Bounds on the spin states of a ligand-bridged pair of ions of spin 1/2 and 3/2, with an extra electron

The cluster has five orbitals and seven electrons, with model parameters in eV:
- ion A: orbital d₁ at ε = −1; U = 5
- ligand L: orbital p at ε = 0; no interaction
- ion B: orbitals d₁, d₂ and d₃ at ε = −7.8; U = 5, J = 0.8
Each atom has Σ εᵢnᵢ + U Σ nᵢ↑nᵢ↓, plus Kanamori's (U − 5J/2)nᵢnⱼ − 2J Sᵢ·Sⱼ + J(c†ᵢ↑c†ᵢ↓cⱼ↓cⱼ↑ + h.c.) for each pair of its orbitals. The hopping −t Σσ (c†ᵢσ cⱼσ + h.c.) has t = 0.8 for A(d₁)–L(p) and B(d₁)–L(p).

E(S) is this finite model's lowest energy with total spin S, measured from −12.6 eV, the rounded minimum without hopping. Which spin is lowest, and how much of the Hilbert space does a proof need?

Bounds are rounded outwards (lower ones down, upper ones up, after a tiny safety margin that can shift even round values). Unless stated otherwise, differences and percentages come from the printed numbers, and those marked ≤ are rounded up.

Write n(s) for an atom with n electrons and spin s. The atomic multiplets used below are
- A: 0(0) at 0; 1(1/2) at −1; 2(0) at 3
- L: 0 for any filling
- B: 3(3/2) at −15.6; 3(1/2) at −13.2 and −11.6; 4(1) at −11.6; 4(0) at −10; 5(1/2) at −5

Sort the states of spin S into classes by the multiplet on each atom. If a state's parts have lengths xₖ, then ⟨H⟩ ≥ Σ fₖxₖ² − 2Σ τₖₗxₖxₗ, where fₖ is class k's atomic energy and τₖₗ, for l < k, is the norm of the hopping between two classes. So this comparison matrix's lowest eigenvalue bounds E(S) from below. H also conserves the parity of the electron count in each of {A(d₁), L(p), B(d₁)}, B(d₂) and B(d₃), so each parity sector can have its own matrix, and E(S) is at least the least of their bounds. Numerically a lowest state lies in (even, even, odd) for S = 1/2 and (odd, odd, odd) for S = 3/2. There the matrix has nine classes for S = 1/2 and three classes for S = 3/2.

class | A L B | f | τ to earlier rows, S = 1/2 | τ to earlier rows, S = 3/2 | x² at the bound, S = 3/2 | true weight
1 | 1(1/2) 2(0) 4(1) | 0 | – | – | 0.468 | 0.468
2 | 2(0) 2(0) 3(3/2) | 0 | no such state | – | 0.467 | 0.467
3 | 1(1/2) 2(0) 4(0) | 1.6 | – | no such state | – | –
4 | 2(0) 2(0) 3(1/2) | 2.4 | – | no such state | – | –
5 | 2(0) 1(1/2) 4(1) | 4 | 0.800 to 1, 0.693 to 4 | 0.800 to 1, 0.800 to 2 | 0.065 | 0.065
6 | 2(0) 2(0) 3(1/2) | 4 | 0.693 to 5 | no such state | – | –
7 | 2(0) 1(1/2) 4(0) | 5.6 | 0.800 to 3, 0.400 to 4, 0.400 to 6 | no such state | – | –
8 | 1(1/2) 1(1/2) 5(1/2) | 6.6 | 0.800 to 1, 0.800 to 3 | no such state | – | –
9 | 0(0) 2(0) 5(1/2) | 7.6 | 1.13 to 8 | no such state | – | –
10 | 2(0) 0(0) 5(1/2) | 10.6 | 0.980 to 5, 0.566 to 7, 1.13 to 8 | no such state | – | –

With their entries unrounded, the matrices' lowest eigenvalues are at least −0.2741 and −0.2979. Next, keep all states below a cut in f. Alone they give an upper bound. Keeping their coupling to the rest, whose own block is replaced by floors from its comparison matrix, gives a lower bound. For S = 3/2 the cuts keep 4, 4, 7, 10 and 10 of 10 states. The last row is a verified diagonalization, and the others took 0.1 s in all.

method | E(1/2) | E(3/2)
classes by charge alone | ≥ −0.371 | ≥ −0.348
classes by multiplet | ≥ −0.284 | ≥ −0.348
classes by multiplet and parity | ≥ −0.275 | ≥ −0.298
cut at 1 eV | [−0.275, 0.001] | [−0.298, 0.001]
cut at 3 eV | [−0.274, 0.001] | [−0.298, 0.001]
cut at 6 eV | [−0.274, −0.165] | [−0.298, −0.297]
cut at 10 eV | [−0.266, −0.256] | [−0.298, −0.297]
cut at 16 eV | [−0.266, −0.265] | [−0.298, −0.297]
all states | [−0.2660, −0.2659] | [−0.2979, −0.2978]

For S = 3/2 the multiplet bound in the sector shown is tight to 10⁻⁶ eV before rounding. The ground state is a quartet, and the doublet is 31.8 to 32.0 meV higher. Given its upper bound, the rows down to classes by multiplet already exclude the other spin shown.

With every hopping scaled, the bound by multiplet and parity and a numerical eigenvector give these brackets.

factor | E(1/2) | E(3/2) | width/|E(3/2)|
0.25 | [−0.01613, −0.01609] | [−0.01991, −0.01990] | ≤0.06%
0.5 | [−0.06534, −0.06484] | [−0.07847, −0.07846] | ≤0.02%
1.5 | [−0.658, −0.617] | [−0.62298, −0.62297] | ≤0.01%
2 | [−1.236, −1.129] | [−1.01994, −1.01993] | ≤0.01%